The quadrupole moment Θ_xx of norharmane from energy bounds alone

Norharmane, C₁₁H₈N₂, has the SMILES c1ccc2c(c1)[nH]c1cnccc12, whose order numbers its heavy atoms. It is held planar, with these (y, z) in Å: C1 (0.30, −3.22), C2 (−1.06, −2.85), C3 (−1.44, −1.51), C4 (−0.44, −0.53), C5 (0.93, −0.92), C6 (1.31, −2.26), N7 (1.71, 0.22), C8 (0.90, 1.34), C9 (1.21, 2.71), N10 (0.25, 3.64), C11 (−1.03, 3.24), C12 (−1.45, 1.91), C13 (−0.46, 0.92). Hydrogens lie on the outer bisectors, with C–H = 1.09 Å and N–H = 1.01 Å. Ĥ is the Coulomb Hamiltonian of 6 of its 14 valence π electrons (82 electrons in all are frozen) in 8 orbitals: π₅² π₆² π₇² of Hartree–Fock (RHF) in 6-31G, and the lowest 5 of the 6 virtual π combinations closest to the STO-3G space. Its rounded integrals define a finite-basis problem, not the continuum one. Energies are in mEh, with totals counted from E(RHF) = −529.913 Eh. The Fock levels are π₅ −353 (15% each on C12 and C3), π₆ −308 (20% on C1), π₇ −292 (21% on N7), π₈ 158 (16% on N10), π₉ 211 (17% each on C11 and C8), π₁₀ 254, π₁₁ 267 (22% on C1) and π₁₂ 430 (13% on C8). Percentages are uncertified weights of orbitals on atoms and, below, of vectors in excitations i → a of the RHF determinant (only the largest are listed).

ψ is the lowest of 1176 ¹A′ states (in Cs), and A is the quadrupole moment Θ_xx, ½Σq(3x² − r²) over all charges q, about the centre of nuclear charge (in ea₀²). Operators are projected on these states. Enclose ⟨A⟩ in ψ from the concavity of the lowest energy of Ĥ + λA, using a sharp floor under the second level and these trial states, found anew at each λ in fixed orbitals: configuration interaction truncated by excitation rank. Bounds are rounded outwards. Widths are taken from the printed bounds; other table entries, intermediate steps and diagnostics use unrounded values.

As exceptions, the worked example's bounds on ⟨A⟩, its δ, each λ* and ratios quoted in the text come from the printed numbers. The Ritz bound U is rounded up, and Temple's L down.

Shell by shell, RHF gives −65.102 (nuclei and frozen electrons) + 2×10.145 (π₅) + 2×8.993 (π₆) + 2×9.603 (π₇) ≈ −7.62. A's spectrum lies between A₋ = −37.4 and A₊ = 34.4. With ψ as a trial state, the lowest ¹A′ level of Ĥ + λ(A + 8) obeys E₀(λ) ≤ E₀(0) + λ(⟨A⟩ + 8). So ⟨A⟩ is enclosed by a Ritz bound U ≥ E₀(0) and Temple's L = E − σ²/(β − E) ≤ E₀(±λ), where E and σ are a trial state's mean energy and spread. β is the second level (at λ = 0, 70% π₇ → π₈) rounded down, and is proved by an untimed Cholesky factorization after lifting the lowest state. λ is in mEh per ea₀².

CISDT (466 functions) has U = −42.20. At λ = 5, L = −45.847 − 41.686²/(225 + 45.847) ≈ −52.27, so ⟨A⟩ ≥ −8 + (−52.27 + 42.20)/5 ≈ −10.1. At λ = −5, L = −51.203 − 43.530²/(208 + 51.203) ≈ −58.52, so ⟨A⟩ ≤ −8 + (−42.20 + 58.52)/5 ≈ −4.7.
λ | E | σ | β | L | ⟨A⟩
−20 | −156.67 | 38.0 | 84 | −162.66 | ≤ −1.9
−10 | −73.20 | 40.1 | 180 | −79.55 | ≤ −4.2
−5 | −51.20 | 43.5 | 208 | −58.52 | ≤ −4.7
−2 | −44.26 | 44.5 | 218 | −51.81 | ≤ −3.1
−1 | −42.98 | 44.5 | 221 | −50.49 | ≤ 0.3
0 | −42.21 | 44.4 | 223 | −49.64 | –
1 | −41.94 | 44.1 | 224 | −49.27 | ≥ −15.1
2 | −42.17 | 43.7 | 225 | −49.33 | ≥ −11.6
5 | −45.85 | 41.7 | 225 | −52.27 | ≥ −10.1
10 | −61.55 | 36.8 | 216 | −66.44 | ≥ −10.5
20 | −126.48 | 30.9 | 162 | −129.80 | ≥ −12.4

Summed over excited states, the uncertified curvature −E₀″(0) is χ = 2×1.91²/375 (23% π₆ → π₁₁) + 2×1.99²/388 (39% π₇ → π₁₁) + 2×7.02²/426 (33% π₅ → π₉) + 2×5.88²/444 (44% π₅ → π₁₁) + … ≈ 0.498. If the uncertainty δ = U − L(0) = 7.44 and χ stayed constant, ±λ would give a width of 2δ/λ + χλ, which is least, 5.4, at λ* = √(14.88/0.498) ≈ 5.5. Of the actual 5.4, rounding aside, about 47% comes from curvature, 43% from the errors of L and the rest from the error of U.

For each trial space, trying round λ in a range set by λ*, the excitation gap and A's spread, and with the width in units of 0.154, the distance from RHF's −7.622 to the uncertified true −7.468:
trial | dimension | ms each | δ | λ* | best λ tried | lower | upper | width
RHF | 1 | <0.1 | 160 | 25 | ±10 | −32 | 20 | 340
CISD | 136 | 2 | 9.7 | 6.2 | ±5 | −11.0 | −3.7 | 47
CISDT | 466 | 21 | 7.4 | 5.5 | ±5 | −10.1 | −4.7 | 35
CISDTQ | 901 | 150 | 0.16 | 0.80 | ±1 | −7.89 | −7.05 | 5.5
CISDTQ5 | 1126 | 270 | 0.078 | 0.56 | ±0.5 | −7.75 | −7.18 | 3.7

From CISDT to CISDTQ5, δ shrinks 95-fold and the width 9.5-fold. Every interval contains the RHF value, −7.622, so the direction of the correlation shift is not decided. ⟨A⟩ is negative, as CISD is the first to prove. Of the uncertified shift, 0.154, changes of occupation (chiefly π₅ −0.036, π₆ −0.036, π₇ −0.041, π₈ +0.030 and π₉ +0.036) supply 0.137. The other 0.017 is off-diagonal, A_pq times the density matrix, with its largest terms from π₆–π₁₁ (2×4.88×0.00937 ≈ 0.091) and π₇–π₁₀ (2×4.48×(−0.00504) ≈ −0.045).